Do 3sσ and 4fσ cross in PN²¹⁺?

An electron in ℝ³ has H = −½Δ − 15/r_A − 7/r_B in atomic units, with A and B fixed R apart. In ξ = (r_A+r_B)/R and η = (r_B−r_A)/R, the level 3sσ has axial angular momentum m = 0, 2 nodes in ξ and no node in η, and 4fσ has m = 0, no node in ξ and 3 nodes in η (the names are those of the united atom). Are their energies E(R) ever equal?

Bounds are rounded outwards (lower ones down, upper ones up). The column "apart by at least" and the percentage come from the printed bounds.

3sσ starts from charge 22's 3s as −242/9 + 1255R². At large R, 3sσ becomes A's n = 3 parabolic state with n₁ = 2, n₂ = 0, at −25/2. There it is about −25/2 − 7/R + 21/(5R²).
4fσ starts from charge 22's 4f as −121/8 − (121/24)R². 1sσ, 2pσ, 3dσ and 4fσ never cross, so at large R they end at −225/2 (n = 1 on A), −225/8 (n = 2 on A), −49/2 (n = 1 on B) and −25/2 (n = 3 on A), 4fσ with parabolic numbers n₁ = 0, n₂ = 2. There it is about −25/2 − 7/R − 21/(5R²).
These series put 3sσ lower at small R and 4fσ lower at large R.

With E = −2p²/R², 2r_Ar_B(H−E) is the sum of X = −∂(ξ²−1)∂ + p²(ξ²−1) − 22Rξ on ξ > 1 and Y = −∂(1−η²)∂ + p²(1−η²) − 8Rη on |η| < 1. 3sσ pairs X's third eigenvalue α with Y's lowest β, and 4fσ the lowest with the fourth. As α + β grows with p and vanishes at the level, a level is above a trial energy exactly when its α + β > 0 there. On Laguerre and Legendre series, X and Y are diagonal plus a sum of squares. Dropping the squares beyond a cut gives exact floors under α and β, and zeroing the coefficients beyond it gives ceilings.
At R = 0.5 and p = 1.5, 3sσ has α ≤ −0.1 and β ≤ −0.6, so α + β ≤ −0.7; 4fσ has α ≥ −12.7 and β ≥ 13.2, so α + β ≥ 0.5. So 3sσ < −2(1.5/0.5)² < 4fσ.
At R = 0.8 and p = 2.5, 3sσ has α ≥ 3.4 and β ≥ −1.2, so α + β ≥ 2.2; 4fσ has α ≤ −15.9 and β ≤ 15.6, so α + β ≤ −0.3. So 4fσ < −2(2.5/0.8)² < 3sσ.
Hence they cross between 0.5 and 0.8. At 0.8, cuts at N Laguerre and L Legendre terms give:
N | L | 4fσ | 3sσ | apart by at least | time
4 | 5 | [−24.0, −19.7] | [−17.7, −17.5] | 2 | 5 ms
4 | 7 | [−20.51, −20.40] | [−17.57, −17.55] | 2.83 | 5 ms

Bisecting [0.5, 0.8], with cuts that enclose each level to 1/30 of their difference before rounding:
R | 3sσ | 4fσ | lower | N, L (each the larger of the two levels')
0.6 | [−18.48, −18.45] | [−17.97, −17.95] | 3sσ | 4, 7
0.7 | [−18.0, −17.9] | [−19.3, −19.2] | 4fσ | 4, 8
0.65 | [−18.21, −18.20] | [−18.60, −18.58] | 4fσ | 4, 8
0.62 | [−18.36, −18.35] | [−18.21, −18.20] | 3sσ | 4, 8
0.64 | [−18.26, −18.25] | [−18.46, −18.45] | 4fσ | 4, 8
0.63 | [−18.305, −18.304] | [−18.330, −18.328] | 4fσ | 5, 8
0.625 | [−18.332, −18.330] | [−18.266, −18.264] | 3sσ | 5, 8
0.628 | [−18.316, −18.314] | [−18.303, −18.302] | 3sσ | 5, 9
A crossing lies in [0.628, 0.63], a range of 0.32%. The product RE falls as R grows, by the virial theorem, so the energy there is between 0.63×(−18.305)/0.628 ≥ −18.37 and 0.628×(−18.314)/0.63 ≤ −18.25, using long cuts for 3sσ's floor at 0.63 and its ceiling at 0.628.

There, uncertified, 3sσ has kinetic energy 15.1, ⟨ξ⟩ = 2.13 and ⟨η⟩ = 0.76 in its eigenfunctions of X and Y, and 4fσ has 26.3, 1.66 and −0.10, so the slopes differ by 11.2/0.628 ≈ 18. Both have m = 0, yet the non-crossing rule fails, because α is a further conserved quantity: about 0.920 for 3sσ and −14.1 for 4fσ.

Since RE falls, on a stretch [x, y] the difference 3sσ − 4fσ is at least (y × 3sσ's floor at y − x × 4fσ's ceiling at x)/y:
on [1.24, 1.5], (1.24×21.4 − 1.5×15.9)/1.5 ≥ 1.79;
on [0.95, 1.24], (0.95×21.5 − 1.24×16.4)/1.24 ≥ 0.0717;
on [0.82, 0.95], (0.82×20.6 − 0.95×17.1)/0.95 ≥ 0.681;
on [0.8, 0.82], (0.8×20.4 − 0.82×17.5)/0.82 ≥ 2.40.
That excludes a crossing from 0.8 to 1.5.